One electron on the bare nuclei of C₄H₈O₂ (SMILES CCCC(=O)O)

The 14 nuclei of C₄H₈O₂ are fixed by this idealized Z-matrix, in bohr and degrees:
C1
C2 C1 2.85
C3 C2 2.9 C1 112
C4 C3 2.85 C2 112 C1 180
O5 C4 2.3 C3 128 C2 0
O6 C4 2.55 C3 112 C2 180
H7 C1 2.05 C2 111 C3 60
H8 C1 2.05 C2 110 C3 180
H9 C1 2.05 C2 111 C3 −60
H10 C2 2.05 C1 109 H7 −60
H11 C2 2.05 C1 109 H7 180
H12 C3 2.05 C2 110 C1 60
H13 C3 2.05 C2 110 C1 −60
H14 O6 1.85 C4 104 C3 180
One nonrelativistic electron in ℝ³ has H = −½Δ − Σ Zᵢ/rᵢ in atomic units. We enclose the deepest levels of this ion, C₄H₈O₂⁴⁷⁺.

Bounds are rounded outwards (lower ones down, upper ones up). Percentages come from the printed numbers.

Near a nucleus Z, the other 13 attract by Φ + U₁ + U₂ + …, where the multipole Uₗ has the angular mean square (Mₗrˡ)²/(2l+1), so M₁ is the field. Its 1s level should be near e = −Z²/2 − Φ. Distances are shown rounded, but all sums use them unrounded.
C1: Φ = 6/2.85 + 6/4.77 + 6/7.30 + 8/8.25 + 8/9.24 + 3×1/2.05 + 2×1/4.02 + 2×1/5.23 + 1/10.7 ≈ 8.458, so e ≈ −26.458. The fields, 0.74 from C2, 0.26 from C3, 0.24 from H7, 0.24 from H8 and 9 more, combine to M₁ = 1.20; M₂ = 0.242 and M₃ = 0.201.
C2: Φ = 6/2.85 + 6/2.9 + 6/4.77 + 8/5.42 + 8/7.03 + 2×1/4.06 + 1/4.04 + 2×1/2.05 + 2×1/4.08 + 1/8.26 ≈ 10.372, so e ≈ −28.372. The fields, 0.74 from C1, 0.71 from C3, 0.27 from O5, 0.26 from C4 and 9 more, combine to M₁ = 0.874; M₂ = 0.302 and M₃ = 0.217.
C3: Φ = 6/4.77 + 6/2.9 + 6/2.85 + 8/4.64 + 8/4.48 + 2×1/5.25 + 1/6.54 + 2×1/4.05 + 2×1/2.05 + 1/6.02 ≈ 11.114, so e ≈ −29.114. The fields, 0.74 from C4, 0.71 from C2, 0.40 from O6, 0.37 from O5 and 9 more, combine to M₁ = 0.972; M₂ = 0.342 and M₃ = 0.228.
C4: Φ = 6/7.30 + 6/4.77 + 6/2.85 + 8/2.3 + 8/2.55 + 2×1/7.89 + 1/8.80 + 2×1/5.19 + 2×1/3.99 + 1/3.49 ≈ 12.342, so e ≈ −30.342. The fields, 1.5 from O5, 1.2 from O6, 0.74 from C3, 0.26 from C2 and 9 more, combine to M₁ = 0.301; M₂ = 0.800 and M₃ = 0.456.
O5: Φ = 6/8.25 + 6/5.42 + 6/4.64 + 6/2.3 + 8/4.20 + 2×1/9.09 + 1/9.33 + 2×1/5.31 + 2×1/5.89 + 1/4.15 ≈ 8.925, so e ≈ −40.925. The fields, 1.1 from C4, 0.45 from O6, 0.28 from C3, 0.20 from C2 and 9 more, combine to M₁ = 2.04; M₂ = 0.596 and M₃ = 0.222.
O6: Φ = 6/9.24 + 6/7.03 + 6/4.48 + 6/2.55 + 8/4.20 + 2×1/9.56 + 1/11.0 + 2×1/7.55 + 2×1/4.93 + 1/1.85 ≈ 8.610, so e ≈ −40.610. The fields, 0.92 from C4, 0.45 from O5, 0.30 from C3, 0.29 from H14 and 9 more, combine to M₁ = 1.77; M₂ = 0.466 and M₃ = 0.195.

Cutting space into disjoint balls and their exterior, with Neumann conditions, lowers every level. For a nucleus alone in a ball of radius d, the slopes of hydrogen's regular s and p solutions at Zd give floors, in units of Z²: O (d = 0.9) has its first two levels above −0.501×64 and −0.167×64; C (d = 0.8) has its first two levels above −0.509×36 and −0.193×36; H (d = 0.6) has no level under −2.557. In C4's ball the others attract by at most Σ Z/(distance − 0.8) ≈ 6/6.50 + 6/3.97 + 6/2.05 + 8/1.5 + 8/1.75 + 2×1/7.09 + 1/7.996 + 2×1/4.39 + 2×1/3.19 + 1/2.69, which rounds up to 17.2. The exterior's potential is harmonic, so it is lowest on some ball's surface. For each ball, here are that attraction, the floors under its first two levels, and the floor under the potential on its surface.
ball | others | first | second | surface
C1 | 11.0 | −29.4 | −18.0 | −18.5
C2 | 13.6 | −32.0 | −20.6 | −21.1
C3 | 14.6 | −33.0 | −21.6 | −22.1
C4 | 17.2 | −35.6 | −24.2 | −24.7
O5 | 12.0 | −44.1 | −22.7 | −20.9
O6 | 11.7 | −43.8 | −22.4 | −20.6
H14 (the worst H) | 14.1 | −16.7 | – | −15.8
So at most 6 levels lie under ρ = −24.7, set by C4's surface, and the ground energy is at least −44.1, against −1152 for the united atom.

With that count, Temple's lower bound lies about σ²/(−24.7 − e) under the energy of a trial function with variance σ². A plain 1s has σ² ≈ M₁²/Z² + 9M₂²/2Z⁴ + 45M₃²/Z⁶. The factor 1 + Σ Uₗ(1/(lZ²) + r/((l+1)Z)), over l ≤ L, cancels those multipoles and gains about 9M₁²/4Z⁴ + 15M₂²/2Z⁶ + 525M₃²/8Z⁸.
C1: σ² ≈ 1.20²/36 + 0.242²/288 + 0.201²/1037 ≈ 0.040, and with every remainder bounded it is at most 0.041, costing 0.041/1.76 = 0.023. Polarizing gains 0.0025 + 9.4×10⁻⁶ + 1.6×10⁻⁶, and leaves σ² ≤ 0.00048, 0.00013, 7.2×10⁻⁵ for L = 1, 2, 3.
C2: σ² ≈ 0.874²/36 + 0.302²/288 + 0.217²/1037 ≈ 0.022, and with every remainder bounded it is at most 0.022, costing 0.022/3.67 = 0.0060. Polarizing gains 0.0013 + 1.5×10⁻⁵ + 1.8×10⁻⁶, and leaves σ² ≤ 0.00044, 8.3×10⁻⁵, 2.6×10⁻⁵ for L = 1, 2, 3.
C3: σ² ≈ 0.972²/36 + 0.342²/288 + 0.228²/1037 ≈ 0.027, and with every remainder bounded it is at most 0.027, costing 0.027/4.41 = 0.0061. Polarizing gains 0.0016 + 1.9×10⁻⁵ + 2.0×10⁻⁶, and leaves σ² ≤ 0.00053, 0.00011, 3.4×10⁻⁵ for L = 1, 2, 3.
C4: σ² ≈ 0.301²/36 + 0.800²/288 + 0.456²/1037 ≈ 0.0049, and with every remainder bounded it is at most 0.0052, costing 0.0052/5.64 = 0.00092. Polarizing gains 0.00016 + 0.00010 + 8.1×10⁻⁶, and leaves σ² ≤ 0.0026, 0.00028, 3.3×10⁻⁵ for L = 1, 2, 3.
O5: σ² ≈ 2.04²/64 + 0.596²/910 + 0.222²/5825 ≈ 0.065, and with every remainder bounded it is at most 0.066, costing 0.066/16.2 = 0.0041. Polarizing gains 0.0023 + 1.0×10⁻⁵ + 1.9×10⁻⁷, and leaves σ² ≤ 0.00060, 5.6×10⁻⁵, 4.3×10⁻⁵ for L = 1, 2, 3.
O6: σ² ≈ 1.77²/64 + 0.466²/910 + 0.195²/5825 ≈ 0.049, and with every remainder bounded it is at most 0.050, costing 0.050/15.9 = 0.0031. Polarizing gains 0.0017 + 6.2×10⁻⁶ + 1.5×10⁻⁷, and leaves σ² ≤ 0.00036, 3.4×10⁻⁵, 2.5×10⁻⁵ for L = 1, 2, 3.

Lehmann's method treats the 6 functions together: if (H−λ)(H−ρ) is negative on the span of m of them, m levels lie between λ and ρ. Terms between sites are bounded by Cauchy–Schwarz. This and Ritz's upper bounds take 0.9 s of interval arithmetic. The table has each level's enclosure without polarization, its widths before rounding as L grows, and the best enclosure.
level | near | L=0 | widths at L=1, 2, 3 | best | width/Φ
1 | O5 | [−40.9289, −40.9247] | 4×10⁻⁵, 3×10⁻⁶, 2×10⁻⁶ | [−40.927096, −40.927093] | 3×10⁻⁵%
2 | O6 | [−40.6133, −40.6101] | 2×10⁻⁵, 2×10⁻⁶, 1×10⁻⁶ | [−40.611877, −40.611874] | 3×10⁻⁵%
3 | C4 | [−30.34257, −30.34165] | 0.0005, 5×10⁻⁵, 7×10⁻⁶ | [−30.341931, −30.341922] | 7×10⁻⁵%
4 | C3 | [−29.1206, −29.1143] | 0.0001, 2×10⁻⁵, 8×10⁻⁶ | [−29.116056, −29.116047] | 8×10⁻⁵%
5 | C2 | [−28.3775, −28.3715] | 0.0001, 2×10⁻⁵, 7×10⁻⁶ | [−28.372862, −28.372854] | 8×10⁻⁵%
6 | C1 | [−26.482, −26.457] | 0.0003, 7×10⁻⁵, 4×10⁻⁵ | [−26.46046, −26.46041] | 0.0006%

The O levels spread over at least 0.315, from O5 up to O6. The C levels spread over at least 3.88, from C4 up to C1. To more digits C1's e is in [−26.4578943, −26.4578942], so level 6 lies between 0.00251 and 0.00257 below it. The balls' −44.1 was 7.8% too low.